Lowest level of a hexomino with attractive, repulsive and free walls

· · · A
B C D E
F · · ·

In the union of these 6 unit squares, a particle has the energy ∫|∇ψ|² + ∮αψ², so that ∂ψ/∂n + αψ = 0 on the boundary. Here α = 0 (free, or Neumann) along the right of F and the top of BCD; α = 2 along the left of BF, the bottom of CDE and the top of A; and α = −1 on every other wall. Bound the lowest eigenvalue λ, in the continuum, and decide its sign. Then bound the probabilities of some well-occupied squares.

Bounds, including those on probabilities, are rounded outwards (lower ones down, upper ones up). Gaps and the probabilities' ranges come from the printed numbers.

A constant ψ gives λ ≤ (2×6 − 1×4)/6 = 4/3. Along a straight run of squares, the energy per unit probability is at least the lowest level of an interval with the same length and end coefficients.

direction | runs | length | α at the ends | level ≥
along x | A | 1 | −1, −1 | −2.383
along x | BCDE | 4 | −1, 2 | −1.000
along x | F | 1 | 0, 2 | 1.159
along y | AE | 2 | 2, 2 | 1.159
along y | BF | 2 | −1, 0 | −1.067
along y | C, D | 1 | 0, 2 | 1.159

No square's two runs are cheaper than B's, so slicing gives λ ≥ −2.067.

From above, try a piecewise bilinear ψ with these corner values:

 ·  ·  ·  7  7
 0  1  2  9 17
 0  0  1  3  8
 0  1  ·  ·  ·

Summed over A to F, ∫|∇ψ|² = (376 + 4 + 12 + 220 + 600 + 4)/6 = 608/3 and ∫ψ² = (3772 + 4 + 42 + 610 + 3378 + 4)/36 = 3905/18. The integral of ψ² is 380 where α = −1 and 86 where α = 2. So λ ≤ −96/3905 ≤ −0.02458.

Hersch's method gives each shared edge its own number p, and adds p∫ψ² over that edge to the energy on one side and −p∫ψ² on the other, which changes nothing in total. Each square then separates into intervals with these Robin coefficients at their ends (α at walls), and λ is at least the lowest square's level. The table gives each interval's two coefficients and its ground state, with rounded constants and coordinates measured within the square, and adds up the exact levels, each rounded down.

square | x ends: ground state | y ends: ground state | level ≥
A | (−1, −1): cosh(1.54x − 0.77) | (0.5, 2): cos(1.34y − 0.36) | −2.383 + 1.791 = −0.592
B | (2, −1): sinh(0.871x + 0.47) | (0.4, 0): cos(0.593(1−y)) | −0.759 + 0.351 = −0.408
C | (1, −1.3): cosh(1.33x + 0.98) | (2, 0): cos(1.08(1−y)) | −1.759 + 1.159 = −0.600
D | (1.3, −1.3): exp(1.3x) | (2, 0): cos(1.08(1−y)) | −1.690 + 1.159 = −0.531
E | (1.3, −1): sinh(0.956x + 0.94) | (2, −0.5): sin(0.575y + 0.28) | −0.914 + 0.330 = −0.584
F | (2, 0): cos(1.08(1−x)) | (−1, −0.4): cosh(1.31(1−y) − 0.31) | 1.159 − 1.726 = −0.567

Hence λ ≥ −0.600, set by C. Subdividing tightens this. Each row below uses the optimal p on its grid for the lower bound, and Rayleigh–Ritz with piecewise biquadratic functions for the upper one. The best trial state's kinetic energy is 1.23. Graded parts grow as 1:3:5:… from both ends.

parts per side | numbers p | functions | lower | upper | gap/kinetic energy | time
1 | 5 | 39 | −0.586 | −0.453 | 11% | 5 ms
2 equal | 34 | 125 | −0.519 | −0.468 | 4.1% | 9 ms
4 graded | 164 | 441 | −0.490 | −0.475 | 1.2% | 20 ms
8 graded | 712 | 1649 | −0.4803 | −0.4766 | 0.30% | 50 ms
16 graded | 2960 | 6369 | −0.47780 | −0.47687 | 0.076% | 0.2 s

The attraction pulls λ below zero, which the bilinear trial state is the first to prove.

Add a potential ±v where the ground state has probability P. As a trial state it gives λ(±v) ≤ λ ± vP, so with λ ≤ −0.47687, Hersch's lower bounds on λ(+v) and λ(−v) confine P.

place | v | λ(+v) ≥ | λ(−v) ≥ | proved range of P | best trial state
A | 0.2 | −0.36136 | −0.59969 | 57.7% to 61.5% | 59.6%
E | 0.2 | −0.41004 | −0.55001 | 33.4% to 36.6% | 35.0%
D | 0.5 | −0.45565 | −0.50547 | 4.2% to 5.8% | 5.0%